Randomly cut springs in a harmonic kagome bilayer: the zero-point energy

Atoms of mass 1 on the infinite kagome bilayer (one layer directly above the other) have one displacement x each. A site has 4 in-plane bonds and 1 interlayer bond. A bond costs ½K(x_i − x_j)², with K = 1 (in-plane) and 1 (interlayer). Independently, with probability 1/2, each bond is removed.
Bound the quantum ground-state energy per atom, e, with ħ = 1.

Bounds and ranges, including those in percent, are rounded outwards (lower ends down, upper ends up). Gaps and other percentages come from the printed bounds.

Let ξ = 1 or 0 be the factor on a bond's stiffness, so that ξ_k = ⟨ξᵏ⟩ = 1/2 for every k ≥ 1. With D the force-constant matrix in mass-weighted coordinates, e = ½ tr √D per atom. This is 1.079111 to 1.079129 if every ξ = 1, and 0 if every ξ = 0. It is jointly concave in the ξ's and, as a trace norm, jointly convex in their square roots. By Jensen's inequality, the uniform crystal with ξ = 1/2 gives e ≤ 0.764, and that with ξ = 1/4 = ⟨√ξ⟩² gives e ≥ 0.539. The latter is also the energy of two pure domains, up to rounding.

At most μ₀ = 1 mode per atom can have ω > 0. The moments μ_k = tr Dᵏ per atom are sums over closed walks on the springs. Staying on one has the weight K(1/m_i + 1/m_j), and stepping to another at the same atom ±K/m. Using one bond j times brings a factor ξ_j:
μ₁ = 5ξ₁ = 5/2
μ₂ = 10ξ₂ + 20ξ₁² = 10
μ₃ = 20ξ₃ + 120ξ₁ξ₂ + 56ξ₁³ = 47
μ₄ = 40ξ₄ + 320ξ₁ξ₃ + 180ξ₂² + 728ξ₁²ξ₂ + 80ξ₁⁴ = 241
μ₅ = 80ξ₅ + 800ξ₁ξ₄ + 1000ξ₂ξ₃ + 2520ξ₁²ξ₃ + 2800ξ₁ξ₂² + 2480ξ₁³ξ₂ − 80ξ₁⁵ = 2615/2

Now 2e sums ω over the modes, and μ_k sums ω²ᵏ. By Hölder's inequality, e ≤ ½√(μ₀μ₁) ≤ 0.7906 and e ≥ ½√(μ₁³/μ₂) ≥ 0.6250. Polynomials that are nonnegative for ω ≥ 0 and have no odd power beyond ω, summed over the modes, do better:
(ω − 1)²(ω − 2)²(ω² + 6ω + 11) = ω⁶ − 12ω⁴ + 75ω² − 108ω + 44 ≥ 0, so 216e ≤ 44μ₀ + 75μ₁ − 12μ₂ + μ₃, or e ≤ 0.7338.
ω(ω − 1.5)²(ω − 2.5)²(316ω³ + 2528ω² + 7201ω + 7680) = 316ω⁸ − 5597ω⁶ + 36387.25ω⁴ − 129135.9375ω² + 108000ω ≥ 0, so 216000e ≥ 129135.9375μ₁ − 36387.25μ₂ + 5597μ₃ − 316μ₄, or e ≥ 0.6753.

Such polynomials with n double roots need the moments up to μ_2n, and the best roots are Gauss nodes. The moments are exact, from an expansion in the fluctuations of ξ with the listed number of terms.
n | μ_2n/μ_(2n−1) | terms | e ≥ | e ≤ | gap/upper bound | seconds from n − 1 to n
2 | 5.13 | 162 | 0.677 | 0.731 | 7.4% | 0.003
3 | 5.65 | 1478 | 0.6931 | 0.7186 | 3.5% | 0.008
4 | 5.97 | 12847 | 0.6993 | 0.7145 | 2.1% | 0.04
5 | 6.18 | 108334 | 0.7022 | 0.7124 | 1.4% | 0.5
6 | 6.34 | 899416 | 0.7038 | 0.7112 | 1.0% | 5
In all, 0.7038 ≤ e ≤ 0.7112.

The random mixture lies 30.4% to 31.9% above two pure domains. At other probabilities, with n = 5:
probability | μ₁ | μ₂ | e ≥ | e ≤ | excess over domains
0.1 | 4.5 | 25.2 | 1.01528 | 1.01729 | 4.5% to 4.8%
0.25 | 3.75 | 18.75 | 0.91262 | 0.91560 | 12.7% to 13.2%
0.75 | 1.25 | 3.75 | 0.4030 | 0.4074 | 49.3% to 51.1%
0.9 | 0.5 | 1.2 | 0.171435 | 0.171682 | 58.8% to 59.1%